Lower bounds from smaller clusters, for a biexciton on an ionized donor with hole mass 1 and electron mass 1

Five point charges move in continuous three-dimensional space, with H = Σ pᵢ²/2mᵢ + Σᵢ<ⱼ qᵢqⱼ/rᵢⱼ and ħ = 1. Particles 1 to 5 have charges +1, +1, +1, −1, −1 and masses ∞, 1, 1, 1, 1. E is the bottom of the spectrum, with identical particles symmetric in space. Labels such as 14 name groups of particles. Bound E by splitting H.

Bounds are rounded outwards (lower ones down, upper ones up). Gaps, and percentages of them, come from the printed numbers.

If H is split into pieces, E is at least the sum of their ground energies. An attraction −g/r with kinetic energy νk²/2, where the momentum k is conjugate to the separation, has the ground energy −g²/(2ν). An isolated pair has ν = 1/mᵢ + 1/mⱼ:
attracting pairs | g | ν | energy alone
14, 15 | 1 | 1 | −0.5
24, 25, 34, 35 | 1 | 2 | −0.25

Drop the repulsions (12, 13, 23, 45) and divide each particle's kinetic energy equally among its attractions. Rounded down, the pairs get ν₁₄ = ν₁₅ = 1/3; ν₂₄ = ν₂₅ = ν₃₄ = ν₃₅ = 5/6, so E ≥ −½[2 × 1/(1/3) + 4 × 1/(5/6)] = −5.4000. Better, particle 2 gives 0.5 to 24 and 0.5 to 25; 3 gives 0.5 to 34 and 0.5 to 35; 4 gives 0.66 to 14, 0.17 to 24 and 0.17 to 34; 5 gives 0.66 to 15, 0.17 to 25 and 0.17 to 35. Then ν₁₄ = ν₁₅ = 0.66; ν₂₄ = ν₂₅ = ν₃₄ = ν₃₅ = 0.67, and E ≥ −½[2 × 1/0.66 + 4 × 1/0.67] ≥ −4.5003.

Any combination Σcₙpₙ with cⱼ − cᵢ = 1 (and c₁ = 0) is conjugate to the separation of i and j. A semidefinite program picks
k₁₄ = 0.236p₂ + 0.236p₃ + p₄ + 0.075p₅, ν₁₄ = 0.724
k₁₅ = 0.236p₂ + 0.236p₃ + 0.075p₄ + p₅, ν₁₅ = 0.724
k₂₄ = −0.653p₂ + 0.029p₃ + 0.347p₄ − 0.073p₅, ν₂₄ = 1.074
k₂₅ = −0.653p₂ + 0.029p₃ − 0.073p₄ + 0.347p₅, ν₂₅ = 1.074
k₃₄ = 0.029p₂ − 0.653p₃ + 0.347p₄ − 0.073p₅, ν₃₄ = 1.074
k₃₅ = 0.029p₂ − 0.653p₃ − 0.073p₄ + 0.347p₅, ν₃₅ = 1.074
To three decimals, Σνk² is 0.998p₂² + 0.998p₃² + 0.998p₄² + 0.998p₅² − 0.001p₂·p₃, and twice the kinetic energy is p₂² + p₃² + p₄² + p₅². Unrounded, the latter minus the former is positive semidefinite. So E ≥ −½[2 × 1/0.724 + 4 × 1/1.074] ≥ −3.2435.

A triple can also keep part of a repulsion. Each takes a positive part of the kinetic form, which fixes its three ν (rounded here, with their shares of the isolated values; the rest of each is spent in triples that lack that pair). Its energy is at least inf (hφ)/φ for its Hamiltonian h and any φ > 0 (Barta). Here log φ is a polynomial of 255 terms in compactified distances, and Bernstein expansions verify the infimum. With optimized shares:
145: potential −0.37/r₁₄ − 0.37/r₁₅ + 0.4/r₄₅, with ν₁₄ = 0.2888 (29%), ν₁₅ = 0.2888 (29%), ν₄₅ = 0.3158 (16%). Its pair 14 alone would have −0.2370, and the triple is above −0.23993.
245 (and likewise 345): potential −0.25/r₂₄ − 0.25/r₂₅ + 0.3/r₄₅, with ν₂₄ = 0.4573 (23%), ν₂₅ = 0.4573 (23%), ν₄₅ = 0.0027 (0.14%). Its pair 24 alone would have −0.06834, and the triple is above −0.06943.
124 (and likewise 125, 134, 135): potential −0.315/r₁₄ − 0.47/r₂₄ + 0.5/r₁₂, with ν₁₄ = 0.3128 (31%), ν₂₄ = 0.6964 (35%), ν₁₂ = 0.0757 (7.6%). Its pair 14 alone would have −0.1586, and the triple is above −0.16049.
234 (and likewise 235): potential −0.28/r₂₄ − 0.28/r₃₄ + 0.5/r₂₃, with ν₂₄ = 0.4074 (20%), ν₃₄ = 0.4074 (20%), ν₂₃ < 0.0001. Its pair 24 alone would have −0.09622, and the triple is above −0.09636.
So E ≥ −0.23993 − 2 × 0.06943 − 4 × 0.16049 − 2 × 0.09636 ≥ −1.2135.

From above, 300 correlated Gaussians give E ≤ −0.8102, in ball arithmetic. Relative to that energy:
pieces | E ≥ | gap | seconds
pairs, equal shares | −5.4000 | 567% | –
pairs, tuned shares | −4.5003 | 455% | –
pairs, mixed momenta | −3.2435 | 300% | 0.02
triples | −1.2135 | 50% | 75
Thus −1.2135 ≤ E ≤ −0.8102, from the row for triples. Triples close 83% of the gap that pairs leave.

The rest is uncertified. The triples' own trial energies add up to −1.2020, so up to about 2.9% of their gap comes from bounding them, and the rest from the splitting. With the repulsions dropped, the best triples would give about −3.13. In the Gaussian state the repulsion is 0.550 (12, 13), 0.172 (23) and 0.375 (45), or 45% of the pairs' gap of 2.4333. Each triple's mean in that state exceeds its bound. The last column is the loss, relative to |E|, of the best splitting without that triple and its copies.
triple | mean | excess, over all copies | loss without it
145 | −0.21455 | 0.02538 | 14%
245 (×2) | −0.00846 | 0.12194 | 12%
124 (×4) | −0.12717 | 0.13328 | 89%
234 (×2) | −0.03504 | 0.12264 | 12%

The relaxations' optimal ⟨1/r⟩, beside the Gaussian state's:
pairs | coupling | pairs' optimum | triples' optimum | Gaussians
12, 13 | +1 | dropped | 0.13 | 0.275
14, 15 | −1 | 1.38 | 0.71 | 0.730
23 | +1 | dropped | under 0.004 | 0.172
24, 25, 34, 35 | −1 | 0.931 | 0.34 | 0.314
45 | +1 | dropped | 0.12 | 0.375